A ring of 20 squares around 1/10 of a flux quantum

· · A B C ·
· D E ○ F ·
G H I J K L
M N O P Q ·
R S T · · ·

A flux f = 1/10 threads the hole ○, and the lettered unit squares are field-free, with Neumann walls. Bound the lowest eigenvalue λ₁ of the continuum magnetic Laplacian.

Bounds, including those on the difference between two levels, are rounded outwards (lower ones down, upper ones up). Gaps and that difference come from the printed bounds.

For an upper bound, let ψ have constant modulus, and let its phase change only across the strips from the hole to the outside: B and F of length 1; DE and JP of length 2. They add like resistors, to Σ1/length = 3, so λ₁ ≤ (π/5)²/(20×3) ≤ 0.00658.

From below, split ψ into its means on the squares and a remainder, which costs at least π². That gives 1/λ₁ ≤ 1/a + 1/π², where a is the lowest level of the squares' graph Laplacian, with the phase π/5 on IJ and OP. Less 0.00279, that matrix has these Gaussian pivots:

square | neighbours | diagonal | pivot
A | B E | 1.99721 | 1.997
B | A C | 1.99721 | 1.497
C | B F | 1.99721 | 1.329
D | E H | 1.99721 | 1.997
E | A D I | 2.99721 | 1.744
F | C K | 1.99721 | 1.208
G | H M | 1.99721 | 1.997
H | D G I N | 3.99721 | 2.848
I | E H J O | 3.99721 | 2.817
J | I K P | 2.99721 | 2.642
K | F J L Q | 3.99721 | 2.749
L | K | 0.99721 | 0.633
M | G N R | 2.99721 | 2.386
N | H M O S | 3.99721 | 2.932
O | I N P T | 3.99721 | 3.043
P | J O Q | 2.99721 | 2.034
Q | K P | 1.99721 | 0.606
R | M S | 1.99721 | 1.432
S | N R T | 2.99721 | 1.416
T | O S | 1.99721 | 0.00013

All 20 are positive, so a > 0.00279 and λ₁ ≥ 0.00278. On Crouzeix–Raviart triangles of diameter h:

h | edges | Liu's bound | linear Ritz | gap/Ritz | time
1 | 133 | 0.00315 | 0.00421 | 25% | 30 ms
1/2 | 506 | 0.00340 | 0.00383 | 11% | 50 ms
1/4 | 1972 | 0.00352 | 0.00370 | 4.9% | 90 ms
1/8 | 7784 | 0.003570 | 0.003638 | 1.9% | 0.5 s

Given Liu's bound on a higher level, Lehmann–Goerisch with quartic elements encloses two.

f | graph bound | given | λ₁ | λ₂ | strips' bound
1/10 | 0.00278 | λ₃ ≥ 0.493 | 0.003603 to 0.003604 | 0.2667 to 0.2668 | π²/1500 ≤ 0.00658
1/5 | 0.0106 | λ₃ ≥ 0.489 | 0.01379 to 0.01380 | 0.2513 to 0.2514 | π²/375 ≤ 0.0264
3/10 | 0.0220 | λ₃ ≥ 0.484 | 0.02840 to 0.02841 | 0.2302 to 0.2303 | 3π²/500 ≤ 0.0593
2/5 | 0.0331 | λ₃ ≥ 0.481 | 0.04276 to 0.04277 | 0.2105 to 0.2106 | 4π²/375 ≤ 0.106
9/20 | 0.0368 | λ₃ ≥ 0.48 | 0.04747 to 0.04748 | 0.2042 to 0.2043 | 27π²/2000 ≤ 0.134
1/2 | 0.0382 | λ₃ ≥ 0.48 | 0.04918 to 0.04920 | 0.2020 to 0.2021 | π²/60 ≤ 0.165

At f = 1/2 they avoid crossing by 0.152 to 0.153, and the lower quartic state has these probabilities, in percent and uncertified:

  ·   · 1.8 0.4 0.1   ·
  · 5.2 3.8   ○ 1.2   ·
7.5 6.5 5.6 4.6 3.4 3.4
8.1 7.5 6.7 5.4 4.6   ·
8.5 8.1 7.6   ·   ·   ·